How low can the lattice energy of rigid-ion ZrNCl be, over all crystal structures?

Ions are modelled as classical hard spheres with central point charges: Zr⁴⁺ of radius 0.75 Å, N³⁻ of radius 1.45 Å and Cl⁻ of radius 1.8 Å. Two ions that don't overlap have the energy Z_i Z_j/r, with r in Å, so the unit is e²/(4πε₀ Å), about 14.4 eV. The radii only define a model, which needn't reproduce a real compound. Bound E₀, the infimum of the Ewald energy per formula unit over all periodic arrangements with the composition ZrNCl, at any density and with any cell.

Bounds are rounded outwards (lower ones down, upper ones up). Gaps come from the printed bounds.

Onsager spreads each charge over its ion's surface. By Newton's theorem no pair energy changes, and the total with the self-energies Z²/(2R) is a nonnegative field energy. So E₀ ≥ −(16/0.75 + 9/1.45 + 1/1.8)/2 ≈ −(21.3333 + 6.2069 + 0.5556)/2 ≥ −14.05. Shells of like sign may overlap, since that only lowers their repulsion. So the cations' shells can grow by δ if the anions' shrink by δ. The best δ solves 16/(0.75 + δ)² = 9/(1.45 − δ)² + 1/(1.8 − δ)², and δ = 0.49 gives E₀ ≥ −(16/1.24 + 9/0.96 + 1/1.31)/2 ≈ −(12.9032 + 9.375 + 0.7634)/2 ≥ −11.53.

The contact distances are Zr–Zr 1.5, Zr–N 2.2, Zr–Cl 2.55, N–N 2.9, N–Cl 3.25, Cl–Cl 3.6, and the radius ratios are 0.52 and 0.42. Each structure type (or its antitype) below has its free parameters tuned within a range and is shrunk until ions touch. Only the nearest shells are listed.
type | N around Zr | Cl around Zr | touching, to 0.5% | volume (Å³) | E, at most
PbFCl (c/a = 1.75) | 4 at 2.20, 8 at 4.66 | 1 at 3.32, 4 at 3.37 | Zr–N, N–N, N–Cl, Cl–Cl | 60.5 | −9.234
half-Heusler | 4 at 2.81, 12 at 5.39 | 4 at 2.81, 12 at 5.39 | N–Cl | 68.7 | −7.698
The first is P4/nmm (origin choice 1) with a = 4.103 and c/a = 1.75, Zr at (0, 1/2, 0.111), N at (0, 0, 0), Cl at (0, 1/2, 0.649).
The PbFCl type lies 2.296 above the better smearing bound. No shells overlap in it, so all of that is field energy.

More generally, replace each pair energy by a smooth h_ij(r) that is no larger beyond contact. If the matrix of Fourier transforms ĥ_ij(k) is positive semidefinite, the sum of h over all pairs and self-pairs is a sum of squares over k, so E₀ ≥ −[h_ZrZr(0) + h_NN(0) + h_ClCl(0)]/2. A semidefinite program takes h_ij as a Gaussian-smoothed pair energy plus a polynomial in r² times a Gaussian, and interval arithmetic verifies it. Its dual is the relaxed optimum, a set of neighbour shells (uncertified, and counted only above 0.02 neighbours) that no crystal need have. Gaps are relative to the best lattice energy found.
method | N touching Zr | Cl touching Zr | h_ZrZr(0), h_NN(0), h_ClCl(0) | lower bound | gap | seconds (per Gaussian width)
ionic radii | – | – | 21.333, 6.207, 0.556 | −14.05 | 52% | –
shifted radii | – | – | 12.903, 9.375, 0.763 | −11.53 | 25% | –
degree 3 | 6.07 | 2.51 | 10.336, 9.449, 0.836 | −10.32 | 12% | 1.2
degree 7 | 5.46 | 1.59 | 9.8973, 9.3414, 0.7655 | −10.003 | 8.3% | 1.9
degree 15 | 5.37 | 1.51 | 9.8772, 9.3141, 0.7569 | −9.975 | 8.0% | 3.5
degree 23 | 5.37 | 1.51 | 9.875, 9.315, 0.757 | −9.974 | 8.0% | 5.5
So −9.974 ≤ E₀ ≤ −9.234.

nearest shells | relaxed optimum | PbFCl type
Zr around Zr | 13.3 at 3.52, 21.6 at 5.72 | 4 at 3.31, 4 at 4.10
N around Zr | 5.37 at 2.20, 8.49 at 3.82 | 4 at 2.20, 8 at 4.66
Cl around Zr | 1.51 at 2.55, 1.97 at 4.21 | 1 at 3.32, 4 at 3.37
N around N | 11 at 2.90, 11.5 at 4.38 | 4 at 2.90, 4 at 4.10
Cl around N | 3.01 at 3.25, 2.97 at 4.77 | 4 at 3.25, 4 at 5.09
Cl around Cl | 0.056 at 5.16, 13.4 at 7.39 | 4 at 3.61, 4 at 4.10
Without the hard cores between like charges, the bound falls to −10.30, and the optimum has N–N pairs at 2.53 and N–Cl pairs at 2.97.